Building a superpotential for a sum of two powers in two dimensions, one function at a time

In the continuum in two dimensions, H = −∇² + V(r) (ħ = 1, mass ½), with V(r) = r − 4/√r. Bound the lowest level E with m = 0 and with |m| = 1 by factorizing H. Errors are relative to the kinetic energy.

Bounds are rounded outwards (lower ones down, upper ones up). Errors come from the printed numbers, unless stated otherwise.

For m = 0 and any φ(r), let A = d/dr − 1/(2r) + φ. On reduced radial functions H = A†A + L, where L = V + φ′ + φ/r − φ², so E ≥ inf L (Barta), as A†A ≥ 0. If the solution of Au = 0 has a finite norm and energy, it gives the upper bound ⟨L⟩. Maximizing inf L is a convex problem. Of 33 candidate terms, each step adds the one that does best and can be rounded and proved in interval arithmetic, with near ties going to the shorter formula. A few of the others, picked by rank, are compared with it, using unrounded and uncertified optima. The tables give each step's bounds, L at a few radii, and the time to round and prove the lower bound. Errors are measured from the middle of the node count's interval.

1. Alone, √(1 + r) leaves an error of 40%. Using a constant instead would make it 1.4 times as large, and using 1/(2 + r) instead would make it 2.2 times as large. With φ = √(1 + r), L = −4/√r − 1 + √(1 + r)/r + 0.5/√(1 + r) ≥ −4.09, tightest at r ≈ 0.26. Here u = √r exp(−2(1 + r)^(3/2)/3).
2. Adding r/√(0.25 + r²) removes 77% of the error. That gain would be 96% as large with r e^(−r), 16% with √(2 + r) and under 1% with 1/√r. With φ = 0.65√(1 + r) + 0.69r/√(0.25 + r²), L = −4/√r − 0.4225 + 0.5775r + 0.65√(1 + r)/r − 0.897r√(1 + r)/√(0.25 + r²) + 0.325/√(1 + r) + 1.38/√(0.25 + r²) − 0.4761r²/(0.25 + r²) − 0.69r²/(0.25 + r²)^(3/2) ≥ −3.54, tightest at r ≈ 0.71. Here u = √r exp(−13(1 + r)^(3/2)/30 − 0.69√(0.25 + r²)).
3. Adding 1/(0.2 + r) removes 58% of the error. That gain would be 62% as large with √r, 38% with a constant and 1.4% with 1/√r. With φ = 0.98√(1 + r) + 0.288r/√(0.25 + r²) − 0.095/(0.2 + r), φ′ = 0.49/√(1 + r) + 0.576/(1 + 4r²)^(3/2) + 2.375/(1 + 5r)² and L ≥ −3.444, tightest at r ≈ 0.68.
4. Adding r e^(−25r²) removes 37% of the error. That gain would be 85% as large with a constant. With φ = 0.975√(1 + r) + 0.316r/√(0.25 + r²) − 0.112/(0.2 + r) + 0.215r e^(−25r²), φ′ = 0.4875/√(1 + r) + 0.632/(1 + 4r²)^(3/2) + 2.8/(1 + 5r)² + 0.215(1 − 50r²)e^(−25r²) and L ≥ −3.419, tightest at r ≈ 0.082, 0.23 and 0.85.

A validated node count gives −3.375874 < E < −3.375873, with a kinetic energy near 1.80.
step | lower | error | upper | error | L(0.04) | L(0.26) | L(0.6) | L(1.1) | L(2) | time
1 | −4.09 | 40% | −3.350 | 1.4% | 4.99 | −4.08 | −3.66 | −3.15 | −2.67 | 10 ms
2 | −3.54 | 9.1% | −3.3714 | 0.25% | −0.84 | −3.40 | −3.52 | −3.43 | −2.95 | 40 ms
3 | −3.444 | 3.8% | −3.3747 | 0.065% | −1.989 | −3.403 | −3.441 | −3.405 | −3.290 | 0.1 s
4 | −3.419 | 2.4% | −3.37554 | 0.019% | −3.009 | −3.415 | −3.396 | −3.405 | −3.323 | 0.2 s

Refitting without one term multiplies the final unrounded error by 4.6 (√(1 + r)), 13 (r/√(0.25 + r²)), 2.8 (1/(0.2 + r)) and 1.6 (r e^(−25r²)). At step 4 the dual optimum (uncertified), the lowest-energy distribution that these terms can't rule out, puts probabilities 0.0611, 0.2752, 0.6604 and 0.0033 at r ≈ 0.0785, 0.234, 0.856 and 27.4. Its ⟨r⟩ ≈ 0.725 and ⟨V⟩ ≈ −5.28 compare with the true 0.674 and −5.18.

For |m| = 1, L = V + φ′ + 3φ/r − φ².

1. Alone, √(0.5 + r) leaves an error of 6.2%. Using a constant instead would make it 4.5 times as large, and using 1/(5 + r) instead would make it 6.4 times as large. With φ = 0.93√(0.5 + r), L = −4/√r − 0.43245 + 0.1351r + 2.79√(0.5 + r)/r + 0.465/√(0.5 + r) ≥ −0.54, tightest at r ≈ 1.4. Here u = r^(3/2) exp(−0.62(0.5 + r)^(3/2)).
2. Adding 1/(0.5 + r) removes 97% of the error. That gain would be 95% as large with e^(−r). With φ = 0.989√(0.5 + r) − 0.2257/(0.5 + r), L = −4/√r − 0.4890605 + 0.021879r + 2.967√(0.5 + r)/r + 0.9409346/√(0.5 + r) − 0.6771/(r(0.5 + r)) + 0.17475951/(0.5 + r)² ≥ −0.4417, tightest at r ≈ 1.6. Here u = r^(3/2) (0.5 + r)^(0.2257) exp(−989(0.5 + r)^(3/2)/1500).
3. Adding r/(4 + r²) removes 71% of the error. That gain would be 99% as large with r e^(−0.25r²). With φ = 0.9976√(0.5 + r) − 0.22888/(0.5 + r) − 0.0433r/(4 + r²), φ′ = 0.4988/√(0.5 + r) + 0.91552/(1 + 2r)² + 0.0433(2 + r)(r − 2)/(4 + r²)² and L ≥ −0.43984, tightest at r ≈ 0.44, 1.4 and 4.3.

A validated node count gives −0.43908369 < E < −0.43908367, with a kinetic energy near 1.62.
step | lower | error | upper | error | L(0.3) | L(0.85) | L(1.4) | L(2.1) | L(3) | time
1 | −0.54 | 6.2% | −0.4336 | 0.34% | 1.14 | −0.44 | −0.54 | −0.48 | −0.35 | 20 ms
2 | −0.4417 | 0.16% | −0.4390802 | 0.00021% | −0.4358 | −0.4377 | −0.4413 | −0.4398 | −0.4298 | 50 ms
3 | −0.43984 | 0.047% | −0.4390822 | 0.000091% | −0.43136 | −0.43889 | −0.43982 | −0.43935 | −0.43937 | 90 ms

At step 3 the dual optimum (uncertified), the lowest-energy distribution that these terms can't rule out, puts probabilities 0.0967, 0.8528 and 0.0505 at r ≈ 0.4351, 1.433 and 4.148. Its ⟨r⟩ ≈ 1.47 and ⟨V⟩ ≈ −2.06 compare with the true 1.48 and −2.06.

These factorizations alone put the excitation energy between 2.935 and 2.980.